A particle in a polyomino of 18 squares

· A · · · ·
· B · · · ·
C D E F · ·
· G H I J K
L M N O P ·
· · Q R · ·

A to R are unit squares. Bound the lowest eigenvalue λ of the continuum −∇² in the lettered region, with ψ = 0 on its walls. How is the kinetic energy shared between the directions?

Bounds, including the ranges in percent, are rounded outwards (lower ones down, upper ones up). Gaps and those ranges come from the printed bounds.

Enlarging the region lowers λ, so the enclosing 6×6 box gives λ ≥ π²(1/36 + 1/36) ≥ 0.5483. Rounding it into a disc of the same area 18 also lowers it (Faber–Krahn), so λ ≥ 2.4048²π/18 ≥ 1.009. Along a wall-to-wall chord of length ℓ, the kinetic energy is at least π²/ℓ² per unit probability. Summed over the axis-parallel chords through a point, 1/ℓ² is 1/25 + 1/25 = 2/25 in G and M; 1/25 + 1/16 = 41/400 in D, H, I, N and O; 1/16 + 1/16 = 1/8 in E and F; 1/25 + 1/4 = 29/100 in J and P; 1/16 + 1/4 = 5/16 in Q and R; 1/25 + 1 = 26/25 in A, B, K and L; and no less in C. So λ ≥ 2π²/25 ≥ 0.7895.

The inscribed 3×3 rectangle DEFGHIMNO gives λ ≤ 2π²/9 ≤ 2.194. A better trial state mixes the normalized ground states of three rectangles, each extended by zero: u₁ on DEFGHIMNO (3×3, level 2.194), u₂ on EFHINOQR (2×4, level 3.085) and u₃ on GHIJMNOP (4×2, level 3.085). Where they overlap, (∫uᵢuⱼ, ∫∇uᵢ·∇uⱼ) is (0.722, 1.24) for u₁u₂ and u₁u₃; (0.720, 0.889) for u₂u₃. These are rounded to the safe side, and ψ = 5u₁ + 2u₂ + 2u₃ has ∫ψ² ≥ 67.64 and ∫|∇ψ|² ≤ 136.242, so λ ≤ 2.015.

Hersch's method gives each shared edge its own number p, and adds p∫ψ² over that edge to the energy on one side and −p∫ψ² on the other, which changes nothing in total. Each square then separates into intervals with these Robin coefficients at their ends (∞ at walls), and λ is at least the lowest square's level. The table gives each interval's two coefficients and its ground state, with rounded constants and coordinates measured within the square, and adds up the exact levels, each rounded down.

square | x ends: ground state | y ends: ground state | level ≥
A | (∞, ∞): sin(πx) | (−2.91, ∞): sinh(2.89(1−y)) | 9.869 − 8.365 = 1.504
B | (∞, ∞): sin(πx) | (−2.89, 2.91): sinh(2.89(1−y) + 2.8) | 9.869 − 8.352 = 1.517
C | (∞, −2.91): sinh(2.89x) | (∞, ∞): sin(πy) | −8.365 + 9.869 = 1.504
D | (2.91, −0.37): sin(0.879x + 0.29) | (−0.39, 2.89): sin(0.855(1−y) + 0.29) | 0.772 + 0.731 = 1.503
E | (0.37, 0.24): cos(0.759x − 0.45) | (−0.67, ∞): sin(0.963(1−y)) | 0.576 + 0.927 = 1.503
F | (−0.24, ∞): sin(1.40(1−x)) | (−1.15, ∞): sinh(0.681(1−y)) | 1.963 − 0.464 = 1.499
G | (∞, −0.62): sin(1.03x) | (0.09, 0.39): cos(0.665y − 0.13) | 1.057 + 0.442 = 1.499
H | (0.62, 0.2): cos(0.856x − 0.63) | (0.2, 0.67): cos(0.877y − 0.22) | 0.733 + 0.768 = 1.501
I | (−0.2, 1.25): sin(0.766(1−x) + 0.55) | (0.07, 1.15): cos(0.952y − 0.073) | 0.586 + 0.907 = 1.493
J | (−1.25, 2.91): sinh(1.14(1−x) + 0.42) | (0.18, ∞): sin(1.68(1−y)) | −1.310 + 2.814 = 1.504
K | (−2.91, ∞): sinh(2.89(1−x)) | (∞, ∞): sin(πy) | −8.365 + 9.869 = 1.504
L | (∞, −2.91): sinh(2.89x) | (∞, ∞): sin(πy) | −8.365 + 9.869 = 1.504
M | (2.91, −1.06): sinh(0.882x + 0.31) | (∞, −0.09): sin(1.51y) | −0.779 + 2.284 = 1.505
N | (1.06, 0.09): cos(0.940x − 0.85) | (1.32, −0.2): sin(0.785y + 0.54) | 0.884 + 0.615 = 1.499
O | (−0.09, 1.19): cos(0.847x + 0.11) | (1.28, −0.07): cos(0.886y − 0.97) | 0.716 + 0.785 = 1.501
P | (−1.19, ∞): sinh(0.769(1−x)) | (∞, −0.18): sin(1.45y) | −0.593 + 2.093 = 1.500
Q | (∞, 0.04): sin(1.60x) | (∞, −1.32): sinh(1.01y) | 2.546 − 1.024 = 1.522
R | (−0.04, ∞): sin(1.54(1−x)) | (∞, −1.28): sinh(0.943y) | 2.386 − 0.889 = 1.497

Hence λ ≥ 1.493, set by I. Subdividing tightens this. Each row below uses the optimal p on its grid for the lower bound, and Rayleigh–Ritz with piecewise biquadratic functions for the upper one. Graded parts grow as 1:3:5:… from both ends.

parts per side | numbers p | functions | lower | upper | gap/upper | time
1 | 23 | 47 | 1.500 | 1.638 | 8.4% | 6 ms
2 equal | 118 | 237 | 1.548 | 1.623 | 4.6% | 20 ms
4 equal | 524 | 1049 | 1.580 | 1.616 | 2.2% | 40 ms
8 equal | 2200 | 4401 | 1.598 | 1.614 | 0.99% | 0.2 s
8 graded | 2200 | 4401 | 1.6043 | 1.6123 | 0.50% | 0.2 s
16 graded | 9008 | 18017 | 1.6096 | 1.6120 | 0.15% | 1.0 s

The certificate's 1.493 closes 80% of the gap between Faber–Krahn's 1.009 and the upper bound 1.6120.

Let T be the ground state's kinetic energy along the x axis. Multiplying that term by t is the same as dividing lengths along the axis by √t, and the new level is at most 1.6120 + (t − 1)T.

t | lower | upper | hence
0.25 | 0.9471 | 0.9489 | T ≤ 0.887
0.64 | 1.3158 | 1.3189 | T ≤ 0.823
0.81 | 1.4576 | 1.4611 | T ≤ 0.813
1.21 | 1.7670 | 1.7715 | T ≥ 0.738
1.44 | 1.9340 | 1.9389 | T ≥ 0.731
4 | 3.5278 | 3.5376 | T ≥ 0.638

With 1.6096 ≤ λ ≤ 1.6120, T is 45% to 51% of λ along x (the best trial state has 48.2%).